Density-matrix conditions for [10]annulene in the Hubbard model

The molecule is C₁₀H₁₀, with the SMILES C1=CC=CC=CC=CC=C1. Its 10 carbons, numbered in that order, have one π orbital each, and the 10 bonds are 1–2–…–10 and 1–10. The Hamiltonian is H = −t Σ hᵢⱼ + U Σ nᵢ↑nᵢ↓, where hᵢⱼ = Σσ (c†ᵢσ cⱼσ + h.c.) hops along a bond. Here t = 1 and U = 1, so energies are in units of t.

We bound E₀, the lowest energy of this finite lattice model with 10 π electrons and any spin, by minimizing ⟨H⟩ under conditions that every two-electron density matrix obeys. The dual solutions are verified in interval arithmetic.

Bounds are rounded outwards (lower ones down, upper ones up, after a tiny safety margin that can shift even round values). Gaps, gains and their percentages come from the printed numbers.

The Hückel levels are ±2, ±1.618 (twice) and ±0.618 (twice), so 10 free electrons close a shell below a gap of 1.236. The best determinant found gives E₀ ≤ −10.4442 and a Lanczos vector of spin 0 over 63,504 determinants gives E₀ ≤ −10.6144, a correlation energy of 0.1702.

Averaged over spin rotations and the 20 permutations of the atoms that preserve H, the one- and two-electron density matrices have 177 distinct entries, which fix ⟨H⟩ and are tied by ⟨Σnᵢ⟩ = 10 and ⟨c†c(Σnᵢ − 10)⟩ = 0. Condition D asks for ⟨A†A⟩ ≥ 0 for every combination A of products cc, which gives blocks of 55 singlet and 45 triplet pairs. Alone, it lets all 45 electron pairs take the ground state of two electrons with the one-body terms divided by 9. That energy is at least −0.4261 for a singlet and −0.4021 for a triplet, so E₀ ≥ 45×(−0.4261) = −19.1745. This puts 8.58 electrons in one orbital.

Q does the same for c†c†, and G for c†c less a constant, with 100 charge and 100 spin operators. T1 and T2 ask for ⟨A†A + AA†⟩ ≥ 0 with A made of ccc or of c†cc, in which three-electron terms cancel; T2 has 1000 spin-½ and 450 spin-3/2 operators. Symmetry splits the blocks further.

conditions | largest block | seconds | E₀ ≥ | gap/correlation energy
DQ | 18 | 0.3 | −11.213 | 352%
DG | 26 | 1.1 | −10.6675 | 31%
DQG | 26 | 1.4 | −10.6543 | 23%
DQG + T1 | 83 | 5.9 | −10.6278 | 7.9%
DQG + T2 terms within a bond | 26 | 1.5 | −10.6543 | 23%
DQG + T2 terms on any two atoms | 72 | 2.3 | −10.6451 | 18%
DQG + T1 + T2 | 252 | 59 | −10.6181 | 2.2%

The optima found violate the missing conditions by these lowest eigenvalues, for A with a unit vector of coefficients over distinct products of spin orbitals.

optimum | Q (singlet, triplet) | G (charge, spin) | T1 (spin ½, 3/2) | T2 (spin ½, 3/2)
D | −3.6, −3.6 | −8.6, −34 | −3.9, −3.9 | −34, −34
DQ | imposed | −0.21, −0.21 | −0.055, −0.017 | −0.27, −0.21
DG | −0.028, −0.0017 | imposed | −0.028, −0.0047 | −0.030, −0.0080
DQG | imposed | imposed | −0.0034, −0.0040 | −0.0076, −0.0043
DQG + T1 | imposed | imposed | imposed | −0.0023, −0.0011

A most violated T2 operator at the DQG optimum has 1%, 38% and 61% of its weight on one, two and three atoms. Of the 0.0362 that T1 and T2 gain together, T1 alone brings 73% and T2 within bonds 0%. Taking one block out of DQG lowers its unrounded bound by 0.164 for G's spin block, 0.042 for G's charge block, 0.010 for D's singlets, 0.010 for Q's singlets, 0.001 for D's triplets and 0.001 for Q's triplets. Some of the uncertified optimal moments compare with the symmetry-averaged trial state's as follows.

moment | DQ | DQG | all five | trial state
⟨n₁↑n₁↓⟩ | 0.129 | 0.208 | 0.215 | 0.216
⟨h₁₂⟩ | 1.250 | 1.273 | 1.276 | 1.277
⟨S₁·S₂⟩ | −0.358 | −0.198 | −0.190 | −0.190
natural occupation 4 | 1.966 | 1.972 | 1.976 | 1.979
natural occupation 5 | 1.966 | 1.972 | 1.976 | 1.979
natural occupation 6 | 0.034 | 0.028 | 0.024 | 0.021
natural occupation 7 | 0.034 | 0.028 | 0.024 | 0.021

As U varies, the first three rungs give these lower bounds.

U | best determinant | trial spin | E₀ ≤ | DQ | DG | DQG | last gap/correlation energy
−4 | −24.691 | 0 | −25.834 | −180.001 | −26.366 | −26.295 | 40%
1 | −10.4442 | 0 | −10.6144 | −11.213 | −10.6675 | −10.6543 | 23%
2 | −7.944 | 0 | −8.638 | −10.137 | −8.842 | −8.801 | 23%
4 | −4.691 | 0 | −5.834 | −8.701 | −6.369 | −6.295 | 40%
8 | −2.460 | 0 | −3.314 | −7.025 | −3.964 | −3.897 | 68%
16 | −1.245 | 0 | −1.727 | −5.275 | −2.211 | −2.173 | 93%